Two qubits with XX coupling, and one mode with transverse coupling

With Pauli matrices X, Y, Z and an untruncated oscillator a, in units of a's quantum,
H = Z₁ + Z₂ + X₁X₂ + a†a + 0.6X₂(a + a†).
Bound the ground energy E from below, by sums of squares and by constraints on the ground state's moments.

Bounds are rounded outwards (lower ones down, upper ones up). Gaps and percentages come from the printed numbers, unless stated otherwise.

H is real and commutes with Z₁Z₂(−1)^(a†a). A Ritz state with up to 8 quanta gives E ≤ −2.38959647, which is S ≈ 0.154 below the uncoupled level at −2.236. Dropping the square A†A with A = 0.6X₂ + a leaves −0.36 + Z₁ + Z₂ + X₁X₂, so E ≥ −2.5961, a gap of 1.3 S.

Any other squares A†A may be dropped too, if what remains acts on the qubits alone. Letting A combine a, a† and qubit operators of the same symmetry gives −2.4019, closing 94% of that gap. Further terms in A, the best pair first, with the runners-up in brackets:
Z₁Z₂a and Z₁Z₂a†: −2.39058, 99.5% closed (in their place, the pair with Y₁Y₂a would reach about −2.39175 and that with Z₂a −2.39264).

Pruned and rounded, such a certificate is H = R + Σ Qᵢⱼvᵢ†vⱼ, with Q positive semidefinite and given by its lower triangle:
v = (iY₁, X₂, iY₁Z₂, iZ₁Y₂, a, a†, Z₁Z₂a, Z₁Z₂a†),
Q = [0.052; 0.138, 0.478; 0.064, 0.174, 0.082; 0.149, 0.473, 0.188, 0.539; 0.037, 0.303, 0.047, 0.188, 0.481; 0.037, 0.099, 0.047, 0.109, 0.022, 0.029; −0.029, −0.001, −0.037, 0.116, −0.021, −0.021, 0.472; 0.029, 0.078, 0.037, 0.082, 0.021, 0.021, −0.022, 0.018].
Expanding reproduces H's terms with oscillators, here up to adjoints:
X₂a: 0.303 + 0.099 + 0.116 + 0.082 = 0.6
a†a: 0.481 + 0.029 + 0.472 + 0.018 = 1
X₁a: −0.037 + 0.037 = 0
iY₁a: −0.037 + 0.037 = 0
X₁Z₂a: −0.029 + 0.029 = 0
iY₁Z₂a: −0.047 + 0.047 = 0
iZ₁Y₂a: 0.001 + 0.078 − 0.188 + 0.109 = 0
a²: 0.022 − 0.022 = 0
Z₁Z₂a²: 0.021 − 0.021 = 0
Z₁Z₂a†a: −2·0.021 + 2·0.021 = 0
What remains is R = −1.198 + Z₁ + 0.872Z₂ + 0.624X₁X₂ − 0.348Y₁Y₂ + 0.904Z₁Z₂, whose lowest eigenvalue gives E ≥ −2.407. This short version closes 92% of the first gap.

Allowing every A that is linear in the oscillator is the same as minimizing ⟨H⟩ over moments of degree 2 with all ⟨A†A⟩ ≥ 0, and gives −2.39020. An eigenstate also has ⟨[H, O]⟩ = 0, which that optimum violates. Of the most violated cases, these four gain most, with shares from unrounded bounds:
[H, X₁X₂a²] = −1.2X₁a − 2X₁X₂a² + 2i(X₁Y₂a² + Y₁X₂a²) has the mean −0.062. Imposed alone, it closes 52% of what is left.
[H, iY₁X₂a†a] = 0.6i(Y₁a − Y₁a†) − 2Z₁a†a + 2(X₁X₂a†a − Y₁Y₂a†a) has the mean 0.022. Imposed alone, it closes 48% of what is left.
[H, iY₁X₂a²] = −1.2iY₁a − 2Z₁a² + 2(X₁X₂a² − Y₁Y₂a²) − 2iY₁X₂a² has the mean 0.056. Imposed alone, it closes 42% of what is left.
[H, Z₁a²] = −1.2Z₁X₂a − 2Z₁a² − 2iY₁X₂a² has the mean 0.030. Imposed alone, it closes 26% of what is left.
A ground state has ⟨O†[H, O]⟩ ≥ 0 as well, since O cannot lower its energy. One case limits the fourth moment:
O = a²: ⟨1.2X₂a†²a + 2a†²a²⟩ ≤ 0.

In the table O runs over the products whose commutator fits the degree, and ⟨Oᵢ†[H, Oⱼ]⟩ is a positive matrix.
constraints | moments | lower bound | gap/S | time
degree 2: squares | 27 | −2.39020 | 0.0039 | 9 ms
and [H, O] | 27 | −2.389612 | 1.0e-4 | 10 ms
and O†[H, O] | 27 | −2.38959648* | 6.5e-8 | 40 ms
degree 4: squares alone | 65 | −2.39020 | 0.0039 | 40 ms
and O†[H, O] for O = a² | 65 | −2.3895993 | 1.8e-5 | 30 ms
and [H, O] | 65 | −2.38959658 | 7.1e-7 | 30 ms
and O†[H, O] | 65 | −2.38959648* | 6.5e-8 | 70 ms
*Proved, but the solver was too inaccurate to tell whether these constraints give more.
Squares of degree 4 alone gain nothing, as their quartic terms cannot cancel. The solver's residuals are bounded with the ground state's ‖aᵏψ‖ ≤ 0.6ᵏ, which follows from taking those powers for O. Maximizing ⟨H⟩ under the last row's constraints gives E ≤ −2.3895964 with no trial state.

With ⟨H⟩ held below the Ritz bound, the sixth row encloses these moments of the equal mixture of ground states:
moment | first row's optimum (uncertified) | proved
⟨Z₁⟩ | −0.867 | [−0.8666, −0.8665]
⟨Z₂⟩ | −0.789 | [−0.7907, −0.7906]
⟨X₁X₂⟩ | −0.486 | [−0.4859, −0.4858]
⟨X₂a⟩ | −0.285 | [−0.2810, −0.2809]
⟨a²⟩ | 0.171 | [0.1685, 0.1686]
⟨a†a⟩ | 0.094 | [0.0905, 0.0906]